A waveguide of width 5 with one bulge

x | 0 | 4 | 6 | 8 | 9 | 11 | 14 | 17 | 23
ceiling | 5 | 9 | 9 | 10 | 11 | 6 | 4 | 2 | 3
floor | 0 | 1 | 0 | 1 | 1 | −1 | −1 | −2 | −2

Two hard walls run straight between these heights, and level beyond them. Bound the eigenvalues λₙ of −∇² below the continuum.

Bounds are rounded outwards (lower ones down, upper ones up), and all levels with the potential V are rounded down. Gaps and percentages come from the printed numbers, and those over 300% keep two significant digits.

The continuum's edge is π²/25 = 0.3947842. A cross-section of width w costs at least V = π²/w², so the lowest level of −f″ + Vf is a lower bound. Trial states f(x) times the local transverse ground state instead see W = V + (π²(a² + ab + b²)/3 + (a − b)²/4)/w², where a and b are the floor's and ceiling's slopes. So every level of −f″ + Wf is an upper bound (Born–Huang).

x | w | a, b | Ww²
0 to 4 | 5 to 8 | 1/4, 1 | 23π²/16 + 9/64 = 14.33
4 to 6 | 8 to 9 | −1/2, 0 | 13π²/12 + 1/16 = 10.75
6 to 8 | 9 | 1/2, 1/2 | 5π²/4 = 12.34
8 to 9 | 9 to 10 | 0, 1 | 4π²/3 + 1/4 = 13.41
9 to 11 | 10 to 7 | −1, −5/2 | 17π²/4 + 9/16 = 42.51
11 to 14 | 7 to 5 | 0, −2/3 | 31π²/27 + 1/9 = 11.44
14 to 17 | 5 to 4 | −1/3, −2/3 | 34π²/27 + 1/36 = 12.46
17 to 23 | 4 to 5 | 0, 1/6 | 109π²/108 + 1/144 = 9.968

At the energy edge − κ², the solution that decays on the left starts with f′/f = κ. By Sturm, a level lies lower exactly if f has a node or ends with f′/f < −κ. In unit steps, integrate with each step's least V at κ = 0.48, and with its largest W at κ = 0.34. The integration carries unrounded values.

to x | w there | least V | f′/f | largest W | f′/f
1 | 23/4 | 0.299 | 0.417 | 0.573 | 0.464
2 | 13/2 | 0.234 | 0.344 | 0.433 | 0.424
3 | 29/4 | 0.188 | 0.274 | 0.339 | 0.341
4 | 8 | 0.154 | 0.207 | 0.273 | 0.249
5 | 17/2 | 0.137 | 0.148 | 0.168 | 0.106
6 | 9 | 0.122 | 0.091 | 0.149 | −0.027
7 | 9 | 0.122 | 0.044 | 0.152 | −0.164
8 | 9 | 0.122 | 0.001 | 0.152 | −0.358
9 | 10 | 0.099 | −0.066 | 0.166 | −0.759
10 | 17/2 | 0.099 | −0.143 | 0.588 | −1.541
11 | 7 | 0.137 | −0.200 | 0.868 | node
12 | 19/3 | 0.201 | −0.204 | 0.285 | –
13 | 17/3 | 0.246 | −0.156 | 0.356 | –
14 | 5 | 0.307 | −0.022 | 0.458 | –
15 | 14/3 | 0.395 | 0.196 | 0.572 | –
16 | 13/3 | 0.453 | 0.390 | 0.663 | –
17 | 4 | 0.526 | 0.529 | 0.779 | –
18 | 25/6 | 0.568 | 0.604 | 0.623 | –
19 | 13/3 | 0.526 | 0.602 | 0.574 | –
20 | 9/2 | 0.487 | 0.579 | 0.531 | –
21 | 14/3 | 0.453 | 0.551 | 0.492 | –
22 | 29/6 | 0.422 | 0.523 | 0.458 | –
23 | 5 | 0.395 | 0.496 | 0.427 | –

The first ends above −0.48 with no node, so no level is below 0.1643. The second has a node, so λ₁ ≤ 0.2792. These and finer steps give these levels, where with V only the first is a bound:

step | levels with V | with W
1 | 0.1704, 0.3006 | 0.2715
1/4 | 0.1782, 0.3154 | 0.2587
1/32 | 0.1808, 0.3201 | 0.2553

Cutting off a lead 1.5 widths down with a Robin wall of coefficient κ leaves a tail that costs at least its threshold minus κ². So λₙ is at least the smaller of that and the cut region's n-th level, which finite elements bound by Lehmann–Goerisch. The same functions, with tails that decay at the rate κ, give upper bounds. Binding is the edge minus the upper bound.

n | κ | lower | upper | binding/edge | gap/binding
1 | 0.4162 | 0.221473 | 0.221475 | 43.9% | 0.0012%
2 | 0.07426 | 0.389250 | 0.389266 | 1.40% | 0.29%

Neumann cuts at x = 0 and 23 leave level 3 at or above 0.4746, so exactly two levels lie below the edge. Of the binding energies of the first two, in steps of 1/32, V gives 123% and 1400%, and W gives 80% and nothing.